Temple and Schur bounds for Fe₄ as a sulfide-bridged chain

Sites 1, 4 are Fe²⁺ (s = 2); sites 2, 3 are Fe³⁺ (s = 5/2). H = Σ J Sᵢ·Sⱼ over 3 bonds (model values, cm⁻¹):
J = 200 on 1–2
J = 180 on 2–3
J = 130 on 3–4
Bound E(S), the lowest energy of total spin S, and find the ground state's spin.

Bounds are rounded outwards (lower ones down, upper ones up), and the squared elements w and the terms of Schur's sum are rounded up. Errors and differences come from the printed numbers.

With S(…) summing spins, H is H₀ = 180 S(1,3)·S₂ plus V = 20 S₁·S₂ + 130 S₃·S₄. If S(1,3) and S(1,2,3) have spins a and b, H₀ has Kambe's levels ε = −90 a(a+1) + 90 b(b+1) − 787.5. Piece by piece,
  20 S₁·S₂ ≥ −20×2×(5/2 + 1) = −140
  130 S₃·S₄ ≥ −130×2×(5/2 + 1) = −910
So V ≥ −140 − 910 = −1050.

By Weyl, a sector's nth level is at least its nth ε − 1050; ρ is this bound for n = 2. Its first Kambe state has ⟨H⟩ = η ≥ E, where each bond of V adds J × projection factors × the dot product of the groups it joins. V's squared elements w to other states follow from 6j symbols, and only nonzero ones are listed. Temple gives E ≥ η − Σw/(ρ − η) if η < ρ. The Schur complement gives E ≥ L if L < ρ and Σ w/(ε − 1050 − L) ≤ η − L.

S = 0, 5 multiplets: (a, b) = (9/2, 2) at ε = −2475, (7/2, 2) at −1665, (5/2, 2) at −1035, (3/2, 2) at −585, …
  η = −2475 + 20×(4/9)×(−55/4) + 130×(55/54)×(−6) = −10175/3, between −3391.67 and −3391.66, and ρ = −2715.
  To (7/2, 2) at −1665: w = (20 + 130)²×125/81 < 34723
  Temple: E ≥ −3391.67 − 34723/676.66 ≥ −3443.0.
  Schur: L = −3439.6 works, as 34723/724.6 ≤ 47.93 ≤ 47.93.

S = 1, 13 multiplets: (a, b) = (9/2, 2) at ε = −2475, (7/2, 1) at −2025, (9/2, 3) at −1935, (7/2, 2) at −1665, …
  η = −2475 + 20×(4/9)×(−55/4) + 130×(55/54)×(−5) = −88000/27, between −3259.26 and −3259.25, and ρ = −3075.
  To (7/2, 1) at −2025: w = 130²×5/4 = 21125
  To (9/2, 3) at −1935: w = 130²×1375/1458 < 15938
  To (7/2, 2) at −1665: w = (6×20 + 5×130)²×125/2916 < 25416
  To (7/2, 3) at −1125: w = 130²×10/729 < 231.9
  Temple: E ≥ −3259.26 − 62710.9/184.25 ≥ −3599.7, worse than Weyl's −3525.
  Schur: L = −3400 works, as 21125/325 + 15938/415 + 25416/685 + 231.9/1225 ≤ 65 + 38.41 + 37.11 + 0.19 = 140.71 ≤ 140.74.

S = 2, 18 multiplets: (a, b) = (9/2, 2) at ε = −2475, (7/2, 1) at −2025, (9/2, 3) at −1935, (7/2, 2) at −1665, …
  η = −2475 + 20×(4/9)×(−55/4) + 130×(55/54)×(−3) = −26950/9, between −2994.45 and −2994.44, and ρ = −3075.
  To (7/2, 1) at −2025: w = 130²×35/12 < 49292
  To (9/2, 3) at −1935: w = 130²×1375/567 < 40984
  To (7/2, 2) at −1665: w = (2×20 + 130)²×125/324 < 11150
  To (7/2, 3) at −1125: w = 130²×20/567 < 596.2
  Temple fails, as η ≥ ρ.
  Schur: L = −3327.8 works, as 49292/252.8 + 40984/342.8 + 11150/612.8 + 596.2/1152.8 ≤ 194.99 + 119.56 + 18.2 + 0.52 = 333.27 ≤ 333.35.

S = 3, 20 multiplets: (a, b) = (9/2, 2) at ε = −2475, (7/2, 1) at −2025, (9/2, 3) at −1935, (7/2, 2) at −1665, …
  η = −2475 + 20×(4/9)×(−55/4) + 0 = −23375/9, between −2597.23 and −2597.22, and ρ = −3075.
  To (7/2, 1) at −2025: w = 130²×10/3 < 56334
  To (9/2, 3) at −1935: w = 130²×1375/378 < 61475
  To (7/2, 2) at −1665: w = 20²×125/81 < 617.3
  To (7/2, 3) at −1125: w = 130²×10/189 < 894.2
  Temple fails, as η ≥ ρ.
  Schur: L = −3226.4 works, as 56334/151.4 + 61475/241.4 + 617.3/511.4 + 894.2/1051.4 ≤ 372.09 + 254.67 + 1.21 + 0.86 = 628.83 ≤ 629.17.

Diagonalization certifies −3422.407 ≤ E(0) ≤ −3422.406. Errors from that upper end, relative to η − E ≈ −3391.66 + 3422.406 = 30.746, with Schur and Ritz keeping the lowest Kambe states exactly:
  Weyl: ≥ −3525 (334%)
  Temple: ≥ −3443.0 (67%)
  1 state: ≥ −3439.6 (56%), ≤ −3391.66 (100%)
  2 states: ≥ −3423.18 (2.5%), ≤ −3421.0 (4.6%)
  3 states: ≥ −3422.434 (0.091%), ≤ −3422.356 (0.16%)
  4 states: ≥ −3422.408 (<0.01%), ≤ −3422.405 (<0.01%)
Second-order perturbation theory, −3391.66 − 34723/810 ≈ −3434.5, is too low by 39% of η − E.

For other spins Weyl gives E(4) ≥ −3525 from (9/2, 2), E(5) ≥ −2985 from (9/2, 3), E(6) ≥ −2265 from (9/2, 4), and no less for the rest. Schur improves that to E(4) ≥ −3044.6. So S = 0 is lowest, by between −3400 + 3422.406 = 22.406 and −3259.25 + 3422.407 = 163.157 cm⁻¹.